Quantum bond vibrations in a C₂₈H₁₆ skeleton with seven six-membered rings

In a Su–Schrieffer–Heeger model without Coulomb terms, 28 π electrons in all, each of spin ½, move on 28 carbon atoms, bonded along 1–2–3–4–5–6–7–8–9–10–11–12–13–14–15–16–17–18–1, 4–17, 5–14, 6–11, 7–28–27–26–25–8, 9–24–23–22–21–10, 12–19–20–21. The one-electron matrix h has −t on each of the 34 bonds, and each t is the coordinate of its own untruncated oscillator, with the potential (t − 1)²/κ and the quantum ω. In units of an unstrained bond's hopping, κ = 0.6 and ω = 0.1. Enclose the ground energy E, counted from the free oscillators' zero-point energy.

Bounds are rounded outwards (lower ones down, upper ones up), and both terms of a bond's energy are rounded so as to lower it. The tables' gaps come from the printed numbers.

At t = 1, det(x + h) = (x − 1)²(x + 1)²(x²⁴ − 32x²² + 444x²⁰ − 3520x¹⁸ + 17685x¹⁶ − 59012x¹⁴ + 133201x¹² − 203076x¹⁰ + 204995x⁸ − 131388x⁶ + 49662x⁴ − 9712x² + 729). The occupied Hückel levels are −2.644, −2.348, −2.108, −1.974, −1.633, −1.559, −1.399, −1.292, −1.131, −1.000, −1.000, −0.788, −0.590, −0.432, which before rounding give −39.795. A Lewis structure that doubles 1–18, 2–3, 4–17, 5–14, 6–11, 7–28, 8–25, 9–24, 10–21, 12–13, 15–16, 19–20, 22–23, 26–27, at t = 1.6, gives E ≤ −14·2.6 = −36.4.

At any geometry the electrons' energy is at least −tr|X|, with X = h − μ, and tr|X| ≤ tr(A + XA⁻¹X)/2 for every matrix A > 0. That is quadratic in the t's, so H lies above a set of softened harmonic oscillators. For μ = 0 and a diagonal A, each atom adds −A/2. A bond gains −ct², with c the mean of 1/A on its two atoms, and its ground energy is −c/(1 − κc) + (ω/2)(√(1 − κc) − 1).
A = 2.2, as in McClelland's bound, gives E ≥ −28·1.1 − 34(0.625 + 0.0074) = −52.3016. Better, take A = 2 on the 16 atoms with two bonds and 2.4 on the twelve atoms with three bonds:
ten bonds of type 2–2: c = 1/2, 1 − κc = 7/10, energy −0.7143 − 0.0082
twelve bonds of type 2–3: c = 11/24, 1 − κc = 29/40, energy −0.6322 − 0.0075
twelve bonds of type 3–3: c = 5/12, 1 − κc = 3/4, energy −0.5556 − 0.0067
So E ≥ −(16·2 + 12·2.4)/2 − 10·0.7225 − 12·0.6397 − 12·0.5623 = −52.049.

From above, relaxing the bonds to t = 1 + κp, with p the bond order, moves the levels to −3.51, −3.15, −2.86, −2.68, −2.24, −2.14, −1.87, −1.75, −1.55, −1.38, −1.33, −1.13, −0.85, −0.65, at an elastic cost of 7.187. From the unrounded levels, that determinant gives E ≤ −46.957, and mixing in states with one phonon and one electron–hole pair gives E ≤ −47.051 (40 ms). The unrounded levels' HOMO–LUMO gap goes from 0.864 to 1.304. The tables give upper minus lower bound relative to the upper bound's gain over Hückel, here 7.256. The choice A = |X|, with μ at the Fermi level, makes the inequality exact at one geometry. At the relaxed one its diagonal is 1.85, 1.85, 1.81, 2.11, 2.05, 2.05, 2.11, 2.10, 2.10, 2.09, 2.08, 2.13, 1.70, 2.14, 1.80, 1.80, 2.13, 1.80, 1.79, 1.80, 2.13, 1.77, 1.87, 1.78, 1.81, 1.85, 1.86, 1.81. The first two rows are worked above, and each later bound is a separate certificate with a full matrix A.
A | E ≥ | gap
a number | −52.3016 | 72%
by number of bonds | −52.049 | 69%
|X| with every t ≈ 1.35 | −47.432 | 5.3%
|X| at the relaxed geometry | −47.326 | 3.8%
optimized (10 ms) | −47.322 | 3.7%

At the relaxed geometry the comparison potential touches the true one and is convex, so for classical nuclei that geometry is the global minimum (to 10⁻⁶ in energy). The optimized A leaves frequencies of 0.70 to 0.87 times ω. Against the determinant it loses 0.365, 0.92% of that in the potential's minimum and 99.08% in zero-point energy, while the phonon admixture gains 0.094. Uncertified:
bonds | Hückel p | relaxed t | mean t in the lower bound
1–2 | 0.62 | 1.37 | 1.36
1–18, 2–3 | 0.70 | 1.43 | 1.43
3–4 | 0.59 | 1.35 | 1.35
4–5 | 0.47 | 1.27 | 1.27
4–17 | 0.54 | 1.34 | 1.33
5–6 | 0.55 | 1.34 | 1.33
5–14, 10–21 | 0.53 | 1.33 | 1.32
6–7 | 0.44 | 1.25 | 1.25
6–11, 7–8 | 0.56 | 1.35 | 1.34
7–28, 8–25 | 0.60 | 1.36 | 1.36
8–9 | 0.43 | 1.24 | 1.24
9–10 | 0.54 | 1.33 | 1.33
9–24 | 0.62 | 1.38 | 1.37
10–11 | 0.51 | 1.29 | 1.29
11–12 | 0.51 | 1.31 | 1.30
12–13 | 0.62 | 1.38 | 1.38
12–19, 20–21 | 0.50 | 1.27 | 1.28
13–14, 21–22 | 0.59 | 1.36 | 1.36
14–15, 16–17 | 0.50 | 1.28 | 1.28
15–16 | 0.78 | 1.48 | 1.48
17–18 | 0.58 | 1.35 | 1.34
19–20 | 0.78 | 1.49 | 1.48
22–23 | 0.68 | 1.41 | 1.40
23–24 | 0.66 | 1.39 | 1.39
25–26, 27–28 | 0.69 | 1.42 | 1.42
26–27 | 0.63 | 1.38 | 1.37

one change | range of relaxed t | E ≥, relaxed A | E ≥, optimized A | E ≤ | gap
ω = 0.03 | as above | −47.068 | −47.068 | −46.986 | 1.1%
ω = 0.3 | as above | −48.062 | −48.033 | −47.212 | 11%
ω = 0.5 | as above | −48.798 | −48.721 | −47.346 | 18%
ω = 1 | as above | −50.638 | −50.364 | −47.611 | 35%
κ = 0.1 | 1.04 to 1.08 | −41.058 | −41.058 | −41.005 | 4.4%
κ = 0.2 | 1.08 to 1.16 | −42.317 | −42.317 | −42.215 | 4.2%
κ = 0.3 | 1.13 to 1.24 | −43.573 | −43.572 | −43.424 | 4.1%
κ = 1.2 | 1.44 to 2.02 | −54.798 | −54.790 | −54.316 | 3.3%
κ = 1.5 | 1.53 to 2.30 | −58.530 | −58.519 | −57.960 | 3.1%